Order of two Bloch levels at Z in a tetragonal lattice with space group P4/nmm

A particle in the infinite continuum has H = −∇² + V, with

V = C₁ + 0.6 C₂
C₁ = sin x sin y cos z
C₂ = sin x sin 2z + sin y sin 2z

The coordinates are the phases bᵢ·r of the cell's reciprocal basis, so ∇² = ∂x² + ∂y² + 0.75∂z², with energies in units of ħ²b₁²/2m. Reciprocal vectors G = (h, j, l) have integer entries, and |G|² = h² + j² + 0.75l².

At Bloch vector k = (0, 0, 1/2), sector A is even under (x, y, z) → (−x + π, y, z), (−y + π, −x + π, z) and (−x, −y, −z). Sector B is even under (−x + π, y, z) and (−y + π, −x + π, z), and odd under (x + π, y + π, −z). Bound their lowest levels, E_A and E_B, and Δ = E_B − E_A.

Bounds are rounded outwards (lower ones down, upper ones up). Percentages, and bounds on Δ for this V, come from the printed numbers.

Term by term V ≥ −(1×1 + 0.6×2) = −2.2, and subdividing the cell proves V ≥ v = −1.96.

Sector A has symmetrized waves of kinetic energy 0.1875, 1.1875, 1.6875, …, of which twelve are needed.

function | kinetic energy t | mean square
f₁ = cos(z/2) | 0.1875 | 1/2
f₂ = sin x sin(z/2) + sin y sin(z/2) | 1.1875 | 1/2
f₃ = sin x sin y cos(z/2) | 2.1875 | 1/8
f₄ = sin x sin(3z/2) + sin y sin(3z/2) | 2.6875 | 1/2
f₅ = sin x sin y cos(3z/2) | 3.6875 | 1/8
f₆ = cos 2x cos(z/2) + cos 2y cos(z/2) | 4.1875 | 1/2
f₇ = cos 2x sin y sin(z/2) + sin x cos 2y sin(z/2) | 5.1875 | 1/4
f₈ = sin x sin(5z/2) + sin y sin(5z/2) | 5.6875 | 1/2
f₉ = cos(7z/2) | 9.1875 | 1/2
f₁₀ = cos 2x sin y sin(5z/2) + sin x cos 2y sin(5z/2) | 9.6875 | 1/4
f₁₁ = sin x sin y cos(7z/2) | 11.1875 | 1/8
f₁₂ = cos 2x cos(7z/2) + cos 2y cos(7z/2) | 13.1875 | 1/2

C₁f₁ = (1/2) f₃ + (1/2) f₅
C₂f₁ = (1/2) f₄ + (1/2) f₈
Vf₁ = 0.5 f₃ + 0.3 f₄ + 0.5 f₅ + 0.3 f₈
C₁f₄ = (1/4) f₂ − (1/4) f₇ + (1/4) f₈ − (1/4) f₁₀
C₂f₄ = (1/2) f₁ + f₃ − (1/4) f₆ − (1/2) f₉ − f₁₁ + (1/4) f₁₂
Vf₄ = 0.3 f₁ + 0.25 f₂ + 0.6 f₃ − 0.15 f₆ − 0.25 f₇ + 0.25 f₈ − 0.3 f₉ − 0.25 f₁₀ − 0.6 f₁₁ + 0.15 f₁₂

So f₁ has energy θ = 0.1875, and squared couplings (after normalization) w₃ = 0.5²/4 = 0.0625, w₄ = 0.3² = 0.09, w₅ = 0.5²/4 = 0.0625 and w₈ = 0.3² = 0.09. Orthogonal to f₁ and f₄, H ≥ t + v ≥ 1.1875 − 1.96 = −0.7725. So E = −0.792 is a lower bound if the Schur complement of H − E on f₁ and f₄ is nonnegative. Each other function lowers that by at most the product of its couplings over t + v − E, which leaves 1/2 × [[a, b], [b, c]], with
a = 0.9795 − 0.0625/1.0195 − 0.0625/2.5195 − 0.09/4.5195 ≥ 0.8734
c = 3.4795 − 0.0625/0.0195 − 0.09/1.0195 − 0.0225/3.0195 − 0.03125/4.0195 − 0.0625/4.5195 − 0.09/8.0195 − 0.03125/8.5195 − 0.09/10.0195 − 0.0225/12.0195 ≥ 0.1312
|b| = |0.3 − 0.075/1.0195 − 0.075/4.5195| ≤ 0.2099
As a > 0 and ac ≥ b², E_A ≥ −0.792. From above, f₁ + u f₄ has energy (0.1875 + 0.6 u + 2.6875 u²)/(1 + u²), and u = −0.12 gives E_A ≤ 0.153.

Sector B starts at t = 0.1875, 1.1875, 1.6875, …, of which twelve are needed.

function | t | mean square
g₁ = sin(z/2) | 0.1875 | 1/2
g₂ = sin x cos(z/2) + sin y cos(z/2) | 1.1875 | 1/2
g₃ = sin x sin y sin(z/2) | 2.1875 | 1/8
g₄ = sin x cos(3z/2) + sin y cos(3z/2) | 2.6875 | 1/2
g₅ = sin x sin y sin(3z/2) | 3.6875 | 1/8
g₆ = cos 2x sin(z/2) + cos 2y sin(z/2) | 4.1875 | 1/2
g₇ = cos 2x sin y cos(z/2) + sin x cos 2y cos(z/2) | 5.1875 | 1/4
g₈ = sin x cos(5z/2) + sin y cos(5z/2) | 5.6875 | 1/2
g₉ = sin(7z/2) | 9.1875 | 1/2
g₁₀ = cos 2x sin y cos(5z/2) + sin x cos 2y cos(5z/2) | 9.6875 | 1/4
g₁₁ = sin x sin y sin(7z/2) | 11.1875 | 1/8
g₁₂ = cos 2x sin(7z/2) + cos 2y sin(7z/2) | 13.1875 | 1/2

C₁g₁ = −(1/2) g₃ + (1/2) g₅
C₂g₁ = (1/2) g₄ − (1/2) g₈
Vg₁ = −0.5 g₃ + 0.3 g₄ + 0.5 g₅ − 0.3 g₈
C₁g₄ = (1/4) g₂ − (1/4) g₇ + (1/4) g₈ − (1/4) g₁₀
C₂g₄ = (1/2) g₁ + g₃ − (1/4) g₆ + (1/2) g₉ + g₁₁ − (1/4) g₁₂
Vg₄ = 0.3 g₁ + 0.25 g₂ + 0.6 g₃ − 0.15 g₆ − 0.25 g₇ + 0.25 g₈ + 0.3 g₉ − 0.25 g₁₀ + 0.6 g₁₁ − 0.15 g₁₂

Here θ = 0.1875, and w₃ = 0.5²/4 = 0.0625, w₄ = 0.3² = 0.09, w₅ = 0.5²/4 = 0.0625 and w₈ = 0.3² = 0.09. Keeping g₁ and g₄, with E = −0.793 below 1.1875 − 1.96:
a = 0.9805 − 0.0625/1.0205 − 0.0625/2.5205 − 0.09/4.5205 ≥ 0.8745
c = 3.4805 − 0.0625/0.0205 − 0.09/1.0205 − 0.0225/3.0205 − 0.03125/4.0205 − 0.0625/4.5205 − 0.09/8.0205 − 0.03125/8.5205 − 0.09/10.0205 − 0.0225/12.0205 ≥ 0.2887
|b| = |0.3 + 0.075/1.0205 + 0.075/4.5205| ≤ 0.3901
As a > 0 and ac ≥ b², E_B ≥ −0.793. From above, g₁ + u g₄ has energy (0.1875 + 0.6 u + 2.6875 u²)/(1 + u²), and u = −0.12 gives E_B ≤ 0.153.

So far −0.946 ≤ Δ ≤ 0.945, which leaves the order open. Now let P project on a sector's n functions of least kinetic energy, listed above or not. Ritz's upper bound ignores the rest. Schur's lower bound keeps the couplings to them, but lowers V to −1.96 among them. Aronszajn's lowers W = V + 1.96 ≥ 0 to WP(PWP)⁻¹PW, and also bounds the second level, which Temple's inequality needs.

sector | n | Ritz (upper) | Schur | Aronszajn | Temple | (upper − best lower)/splitting | time
A | 1 | 0.19 | −0.78 | −0.78 | no bound | 2930% | 4 ms
A | 3 | 0.19 | −0.16 | −0.12 | −2.36 | 936% | 4 ms
A | 7 | 0.109 | 0.090 | 0.091 | −0.013 | 54% | 4 ms
A | 17 | 0.09726 | 0.09669 | 0.09670 | 0.08883 | 1.7% | 5 ms
A | 39 | 0.0968067 | 0.0968041 | 0.0968041 | 0.0967276 | 0.0079% | 7 ms
A | 86 | 0.09680438 | 0.09680437 | 0.09680437 | 0.09680426 | 3.0×10⁻⁵% | 16 ms
B | 1 | 0.19 | −0.78 | −0.78 | no bound | 2930% | 4 ms
B | 3 | 0.19 | −0.17 | −0.12 | −1.73 | 936% | 5 ms
B | 7 | 0.092 | 0.050 | 0.052 | −0.061 | 121% | 5 ms
B | 17 | 0.0649 | 0.0634 | 0.0635 | 0.0539 | 4.2% | 5 ms
B | 39 | 0.063712 | 0.063699 | 0.063700 | 0.063519 | 0.036% | 8 ms
B | 86 | 0.06370093 | 0.06370092 | 0.06370092 | 0.06370065 | 3.0×10⁻⁵% | 16 ms

Hence −0.03310346 ≤ Δ ≤ −0.03310344, and B is lower. Among all the levels at this k (uncertified), E_A is band 2 and E_B is band 1.

First-order perturbation theory gives Δ = 0, missing the splitting. Second order gives 0.1875 − 0.0625/2 − 0.09/2.5 − 0.0625/3.5 − 0.09/5.5 ≈ 0.086 for A, which is provably too low, by about 33% of |Δ|. For B it gives 0.1875 − 0.0625/2 − 0.09/2.5 − 0.0625/3.5 − 0.09/5.5 ≈ 0.086, which is provably too high, by about 67% of |Δ|.

By Hellmann–Feynman, ⟨C⟩ is a level's slope in that term's amplitude. Every term has mean 0 in f₁ and g₁. The means in the converged states are uncertified.

term | mean in state A | in state B
C₁ | −0.09 | −0.13
C₂ | −0.14 | −0.25

Removing any one term leaves a proved |Δ| ≤ 0.000001.